Ising model on the ruby lattice, with J₁, J₂, J₄, J₅ and J₆

The infinite ruby lattice has sites (−1,−1), (2,−1), (1,1), (3,1), (−1,2), (1,3), repeated with periods (5,0) and (0,5), with metric R² = x² + xy + y². Each site has a spin σ = ±1, and H = Σ J σᵢσⱼ, counting each pair once, with couplings labelled by symmetry class.

class | R² | example | pairs per site
1 | 3 | (2,−1) to (1,1) | 1
2 | 4 | (1,1) to (3,1) | 1
4 | 9 | (−2,1) to (1,1) | 1
5 | 12 | (−1,−1) to (1,1) | 1/2
6 | 13 | (1,1) to (4,2) | 2

Bound the ground-state energy per site, E₀, for (J₁, J₂, J₄, J₅, J₆) = (10, 4, 7, 1, 5), (−6, −5, 4, 4, 2), (6, 3, −1, 1, −1), (4, −1, 1, −1, −1) and (10, −10, 1, 9, −10).

With spatial averages C = ⟨σᵢσⱼ⟩, the energy per site is E = J₁C₁ + J₂C₂ + J₄C₄ + (1/2)J₅C₅ + 2J₆C₆. An inequality that holds in every state of a small cluster can be averaged over all the cluster's symmetry images. That makes it a linear constraint on these moments in any configuration, periodic or not. Below, a, b, c, … are the values on a cluster's sites, in order, and brackets give the classes of their pairs. Each step adds a constraint that the last optimum violates, and minimizes E again. The steps were picked from a wider search, with the final certificate known.

For (10, 4, 7, 1, 5), E = 10C₁ + 4C₂ + 7C₄ + (1/2)C₅ + 10C₆. Term by term, E ≥ −63/2 at the moments (C₁, C₂, C₄, C₅, C₆) = (−1, −1, −1, −1, −1).
On the triangle a (−2,1), b (1,1), c (−1,2) [ac, bc in class 1; ab in 4], ⟨(a+b+c)²⟩ = 3 + 4C₁ + 2C₄ ≥ 1, as the sum is odd, so L₁ = 1 + 2C₁ + C₄ ≥ 0. It was −2 at the last optimum; now linear programming gives E ≥ −43/2 at (0, −1, −1, −1, −1).
On the triangle a (1,1), b (4,2), c (2,4) [bc in 2; ab, ac in 6], (a+b+c)² ≥ 1 gives L₂ = 1 + C₂ + 2C₆ ≥ 0. It was −2; now E ≥ −27/2 at (0, 1, −1, −1, −1).
On (1,−2), (−2,1), (1,1) [all pairs in class 4], (a+b+c)² ≥ 1 gives L₃ = 1 + 3C₄ ≥ 0. It was −2; now E ≥ −73/6 at (−1/3, 1, −1/3, −1, −1).
On (1,1), (3,1), (−1,2) [ac in 1; ab in 2; bc in 6], (b+c−a)² ≥ 1 gives L₄ = 1 − C₁ − C₂ + C₆ ≥ 0. It was −2/3; now E ≥ −211/18 at (−1/3, 5/9, −1/3, −1, −7/9).
On (2,−1), (−2,1), (1,1) [ac in 1; bc in 4; ab in 5], (a+b+c)² ≥ 1 gives L₅ = 1 + C₁ + C₄ + C₅ ≥ 0. It was −2/3; now E ≥ −205/18 at (−1/3, 5/9, −1/3, −1/3, −7/9).
On a (1,1), b (3,1), c (−1,4), d (−2,1) [ab in 2; da in 4; bc, cd in 6], one of a = b, b ≠ c, c ≠ d, d ≠ a must fail. Their failure rates obey (1 − C₂)/2 + 2(1 + C₆)/2 + (1 + C₄)/2 ≥ 1, or L₆ = 2 − C₂ + C₄ + 2C₆ ≥ 0. It was −4/9; now E ≥ −67/6 at (−1/3, 1/3, −1/3, −1/3, −2/3).
On a (1,−2), b (2,−1), c (−2,1), d (1,1), e (−1,2) [ab, bd, ce, de in 1; ac, ad, be, cd in 4; ae, bc in 5], ⟨(a+b+c+d+e)²⟩ = 5 + 8C₁ + 8C₄ + 4C₅ ≥ 1, so L₇ = 1 + 2C₁ + 2C₄ + C₅ ≥ 0. It was −2/3; now E ≥ −65/6 at (−1/3, 1/3, −1/3, 1/3, −2/3).
The certificate is E + 65/6 = (9/2)L₁ + (9/2)L₂ + (1/3)L₃ + (1/2)L₆ + (1/2)L₇, in which no term is negative. From above, a search of periodic cells suggests σ = −1 only at (−1,−8), (−1,−6), (2,−6), (3,−4), (2,−1), (1,1), (3,1), (1,3), (1,6), (−1,7), (1,8), (−1,9), with periods (5,0), (−10,20) (24-site cell). Per cell 16 of 24, 8 of 24, 16 of 24, 4 of 12 and 40 of 48 pairs are antiparallel, which matches the optimum, so E₀ = −65/6.
Relative to the ordering energy (a uniformly random configuration’s energy minus this one’s), 65/6, the gap went 191%, 98%, 25%, 12%, 8.2%, 5.1%, 3.1%, 0, and dropping one constraint reopens it to 38% (L₁), 80% (L₂), 6.2% (L₃), 2.1% (L₆) or 3.1% (L₇). For general couplings the multipliers are (J₁ − J₅)/2 on L₁, (J₂ + J₆)/2 on L₂, (J₂ + 2J₄ − J₁ − J₅ − J₆)/6 on L₃, (J₆ − J₂)/2 on L₆ and J₅/2 on L₇. Varying J₅ alone, the proof holds for 0 ≤ J₅ ≤ 3. Above 3 the structure is beaten by σ = −1 only where x ≡ 2, 4 mod 5 (6-site cell), with moments (−1, 1, 1, −1, −1).

For (−6, −5, 4, 4, 2), E = −6C₁ − 5C₂ + 4C₄ + 2C₅ + 4C₆. With L₁ to L₇, E ≥ −31/3 at (1, 1, −1/3, −1, 1).
On the sites of L₁, (a+b−c)² ≥ 1 gives L₈ = 1 − 2C₁ + C₄ ≥ 0. It was −4/3; now E ≥ −9 at (1/3, 1, −1/3, −1, 1/3).
The certificate is E + 9 = L₃ + 4L₄ + L₈ + (1 − C₂) + 2(1 + C₅). Take σ = −1 only where y ≡ 1, 2, 3, 4 mod 10 (12-site cell). Per cell 4 of 12, 0 of 12, 8 of 12, 6 of 6 and 8 of 24 pairs are antiparallel, which matches the optimum, so E₀ = −9.
Relative to the ordering energy, 9, the gap went 15%, 0, and dropping one constraint reopens it to 44% (L₄) or 15% (L₈). Dropping just L₃ costs nothing. The simpler choice of σ = −1 only where x ≡ 2, 4 mod 5 (6-site cell) has moments (−1, 1, 1, −1, −1), so the certificate's nonzero terms are L₃ = 4 and L₈ = 4, and it lies 4 + 4 = 8 above the lower bound.

For (6, 3, −1, 1, −1), E = 6C₁ + 3C₂ − C₄ + (1/2)C₅ − 2C₆. With L₁ to L₈, E ≥ −25/2 at (−1, −1, 1, −1, 1).
On the sites of L₂, (b+c−a)² ≥ 1 gives L₉ = 1 + C₂ − 2C₆ ≥ 0. It was −2; now E ≥ −21/2 at (−1, −1, 1, −1, 0).
On the sites of L₄, (a+b+c)² ≥ 1 gives L₁₀ = 1 + C₁ + C₂ + C₆ ≥ 0. It was −1; now E ≥ −55/6 at (−1, −1/3, 1, −1, 1/3).
The certificate is E + 55/6 = (5/3)L₉ + (4/3)L₁₀ + (14/3)(1 + C₁) + (1 − C₄) + (1/2)(1 + C₅). Take σ = −1 only where y ≡ 1, 4, 7, 8 mod 10 (12-site cell). Per cell 12 of 12, 8 of 12, 0 of 12, 6 of 6 and 8 of 24 pairs are antiparallel, which matches the optimum, so E₀ = −55/6.
Relative to the ordering energy, 55/6, the gap went 36%, 15%, 0, and dropping one constraint reopens it to 36% (L₉) or 15% (L₁₀). As C₂ = −1/3 + (1/3)L₉ + (2/3)L₁₀ − (2/3)(1 + C₁), any configuration within ε of E₀ has −1/3 − (1/7)ε ≤ C₂ ≤ −1/3 + (1/2)ε.

For (4, −1, 1, −1, −1), E = 4C₁ − C₂ + C₄ − (1/2)C₅ − 2C₆. With L₁ to L₁₀, E ≥ −13/2 at (−1, 1, 1, 1, 1).
On the sites of L₄, (a−b+c)² ≥ 1 gives L₁₁ = 1 + C₁ − C₂ − C₆ ≥ 0. It was −2; now E ≥ −23/6 at (−1, −1/3, 1, 1, 1/3).
On the sites of L₅, (a−b+c)² ≥ 1 gives L₁₂ = 1 + C₁ − C₄ − C₅ ≥ 0. It was −2; now E ≥ −61/18 at (−1/3, 1/9, −1/3, 1, 5/9).
On a (1,−2), b (−1,2), c (3,1), d (4,−1) [cd in 1; ab in 5; bc, da in 6], one of a = b, b = c, c ≠ d, d = a must fail. Their failure rates obey (1 − C₅)/2 + 2(1 − C₆)/2 + (1 + C₁)/2 ≥ 1, or L₁₃ = 2 + C₁ − C₅ − 2C₆ ≥ 0. It was −4/9; now E ≥ −13/4 at (−1/2, 0, 0, 1/2, 1/2).
On a (1,−2), b (−1,−1), c (2,−1), d (4,−1), e (−2,1), f (3,1), g (−1,2), k (1,3), l (−1,4), add these lines, whose means follow the arrows:
  2(ab + ac + be + df + eg + kl) → 12C₁
  −(cd + gl) − 2fk → −4C₂
  −2cg → −2C₄
  −2(ag + ce) → −4C₅
  −(ck + fg) − 3(dk + fl) − 4(ad + el) → −16C₆
  2(ak + ef) − 2(bd + bl) → 0, in a further class 8, with R² = 25
Over 2⁹ states the least sum is −14, so L₁₄ = 7 + 6C₁ − 2C₂ − C₄ − 2C₅ − 8C₆ ≥ 0. It was −1; now E ≥ −19/6 at (−1/3, 1/3, −1/3, 1, 1/3).
The certificate is E + 19/6 = (7/6)L₁ + (5/6)L₁₁ + (1/12)L₁₂ + (1/4)L₁₃ + (1/12)L₁₄. Take σ = −1 only at (−1,−1), (1,1), (8,1), (4,2), (2,4), (1,8), with periods (5,5), (−5,10) (18-site cell). Per cell 12 of 18, 6 of 18, 12 of 18, 0 of 9 and 12 of 36 pairs are antiparallel, which matches the optimum, so E₀ = −19/6.
Relative to the ordering energy, 19/6, the gap went 105%, 21%, 7.0%, 2.6%, 0, and dropping one constraint reopens it to 15% (L₁), 11% (L₁₁) or 2.6% (L₁₄). Dropping just L₁₂ or L₁₃ costs nothing. For general couplings the multipliers are (2J₁ + J₂ + 2J₄ + 2J₆)/6 on L₁, (4J₄ + 4J₆ − 2J₁ − 10J₂ − 3J₅)/6 on L₁₁, (2J₁ − 2J₂ − 4J₄ − 3J₅ + 8J₆)/12 on L₁₂, (4J₄ − 2J₁ − 2J₂ − 3J₅)/4 on L₁₃ and (2J₁ + 4J₂ − 4J₄ + 3J₅ − 4J₆)/12 on L₁₄. Varying J₅ alone, the proof holds for −4/3 ≤ J₅ ≤ −2/3. Above −2/3 the structure is beaten by σ = −1 only where y ≡ 1, 4, 7, 8 mod 10 (12-site cell), with moments (−1, −1/3, 1, −1, 1/3).

For (10, −10, 1, 9, −10), E = 10C₁ − 10C₂ + C₄ + (9/2)C₅ − 20C₆. With L₁ to L₁₄, E ≥ −47/2 at (1, 1, 1, −1, 1).
On the sites of L₅, (a+b−c)² ≥ 1 gives L₁₅ = 1 − C₁ − C₄ + C₅ ≥ 0. It was −2; now E ≥ −407/18 at (1/3, 5/9, −1/3, −1, 7/9).
On a (3,−4), b (6,−4), c (1,−2), d (6,−2), e (−1,−1), f (2,−1), g (4,−1), k (7,−1), l (−2,1), m (1,1), o (3,1), p (6,1), r (−1,2), s (4,2), t (−1,4), u (2,4), add:
  2(el + fm + go + kp) + ce + cf + dg + dk + lr + mr + os + ps → 16C₁
  −6(fg + mo) → −12C₂
  cl + cm + do + dp + ef + er + fr + gk + gs + ks + lm + op → 12C₄
  2(cr + ds) + em + fl + gp + ko → 8C₅
  −2(cg + df + ms + or) − 4(ae + bk + lt + pu) − 6(ag + bf + mu + ot) → −48C₆
  af + bg + mt + ou − 2(fo + gm) → 0, in a further class 3, with R² = 7
  ad + bc + ru + st − (co + dm + fs + gr) → 0, in a further class 7, with R² = 19
  2(eg + fk + lo + mp) − 2(al + bp + et + ku) → 0, in class 8
Over 2¹⁶ states the least sum is −40, so L₁₆ = 10 + 4C₁ − 3C₂ + 3C₄ + 2C₅ − 12C₆ ≥ 0. It was −8/3; now E ≥ −203/10 at (−1/5, 1/5, 1/5, −1, 3/5).
On the sites of L₁₆, add:
  el + kp − (fm + go) → 0, in class 1
  −2(fg + mo) → −4C₂
  4(cr + ds) + em + fl + gp + ko → 12C₅
  −2(ae + ag + bf + bk + cg + df + lt + ms + mu + or + ot + pu) → −24C₆
  ad + bc + ru + st − (co + dm + fs + gr) → 0, in class 7
  eg + fk + lo + mp − (al + bp + et + ku) → 0, in class 8
Over 2¹⁶ states the least sum is −24, so L₁₇ = 6 − C₂ + 3C₅ − 6C₆ ≥ 0. It was −4/5; now E ≥ −1579/82 at (−7/41, 9/41, 1/41, −29/41, 25/41).
On a (1,−2), b (6,−2), c (−1,−1), d (2,−1), e (4,−1), f (7,−1), g (−2,1), k (1,1), l (3,1), m (6,1), o (−1,2), p (4,2), r (1,3), s (−1,4), t (2,4), u (−2,6), v (1,6), w (−1,7), add:
  3(dk + el + ko + lp + rs + rt) + 2(ac + ad + be + bf + cg + fm + go + mp + su + tv + uw + vw) → 42C₁
  −8(kl + kr + lr) → −24C₂
  2(ak + bl + gk + lm + ru + rv) → 12C₄
  4(ck + fl + rw) + 3(ao + bp + dg + em + sv + tu) → 30C₅
  −6(ae + bd + gs + mt + ou + pv) − 12(dr + er + kp + kt + lo + ls) → −108C₆
  3(dp + ds + eo + et + ot + ps) − 3(al + bk + gr + ku + lv + mr) → 0, in class 7
  4(ar + br + gl + km + kv + lu) − 4(ce + cs + df + ft + ow + pw) → 0, in class 8
Over 2¹⁸ states the least sum is −96, so L₁₈ = 16 + 7C₁ − 4C₂ + 2C₄ + 5C₅ − 18C₆ ≥ 0. It was −22/41; now E ≥ −3021/158 at (1/79, 27/79, 3/79, −43/79, 53/79).
On the sites of L₁₆, add:
  2(el + kp) − 2(fm + go) → 0, in class 1
  −2(fg + mo) → −4C₂
  −(cm + do + fr + gs) → −4C₄
  2(cr + ds + em + fl + gp + ko) → 12C₅
  −2(cg + df + ms + or) − 3(ag + bf + mu + ot) − 4(ae + bk + lt + pu) → −36C₆
  2(fo + gm) − (af + bg + mt + ou) → 0, in class 3
  ad + bc + ru + st − (am + bo + ft + gu) → 0, in class 7
  2(eg + fk + lo + mp) − 2(al + bp + et + ku) → 0, in class 8
Over 2¹⁶ states the least sum is −32, so L₁₉ = 8 − C₂ − C₄ + 3C₅ − 9C₆ ≥ 0. It was −4/79; now E ≥ −803/42 at (1/147, 17/49, 1/49, −83/147, 97/147).
The certificate is E + 803/42 = (15/2)L₁₁ + (1/6)L₁₆ + (13/14)L₁₇ + (11/42)L₁₈ + (1/42)L₁₉. Take σ = −1 only at (9,−8), (−4,−7), (1,−7), (11,−7), (7,−6), (9,−6), (−7,−4), (1,−4), (6,−4), (8,−4), (4,−3), (9,−3), (6,−2), (2,−1), (9,−1), (−7,1), (−4,1), (1,1), (3,1), (6,1), (8,1), (−1,2), (4,2), (9,2), (1,3), (6,3), (−3,4), (2,4), (4,4), (9,4), (−4,6), (−2,6), (1,6), (3,6), (6,6), (8,6), (−6,7), (−4,8), (1,8), (6,8), (−8,9), (−6,9), (−3,9), (−1,9), (2,9), (4,9), (−7,11), (11,11), with periods (20,0), (0,20) (96-site cell). Per cell 44 of 96, 24 of 96, 52 of 96, 38 of 48 and 40 of 192 pairs are antiparallel, and the moments are (1/12, 1/2, −1/12, −7/12, 7/12), so −803/42 ≤ E₀ ≤ −445/24. The gap, (1/6)·(5/12) + (13/14)·(1/4) + (11/42)·1 + (1/42)·(7/12) = 97/168, comes from L₁₆ = 5/12, L₁₇ = 1/4, L₁₈ = 1 and L₁₉ = 7/12. The search did not close it.
Relative to the ordering energy, 445/24, the gap went 27%, 22%, 9.5%, 3.9%, 3.1%, 3.1%, and dropping one constraint widens it to 35% (L₁₁), 4.2% (L₁₆), 6.5% (L₁₇) or 3.9% (L₁₈). Dropping another loses only 0.0065% (L₁₉) of that energy. The simpler choice of σ = −1 only where y ≡ 1, 2, 3, 4 mod 10 (12-site cell) has moments (1/3, 1, −1/3, −1, 1/3), so the certificate's nonzero terms are L₁₆ = 4/3, L₁₈ = 8/3 and L₁₉ = 4/3, and it lies (1/6)·(4/3) + (11/42)·(8/3) + (1/42)·(4/3) = 20/21 above the lower bound.

The searches whose results were kept took 3 s.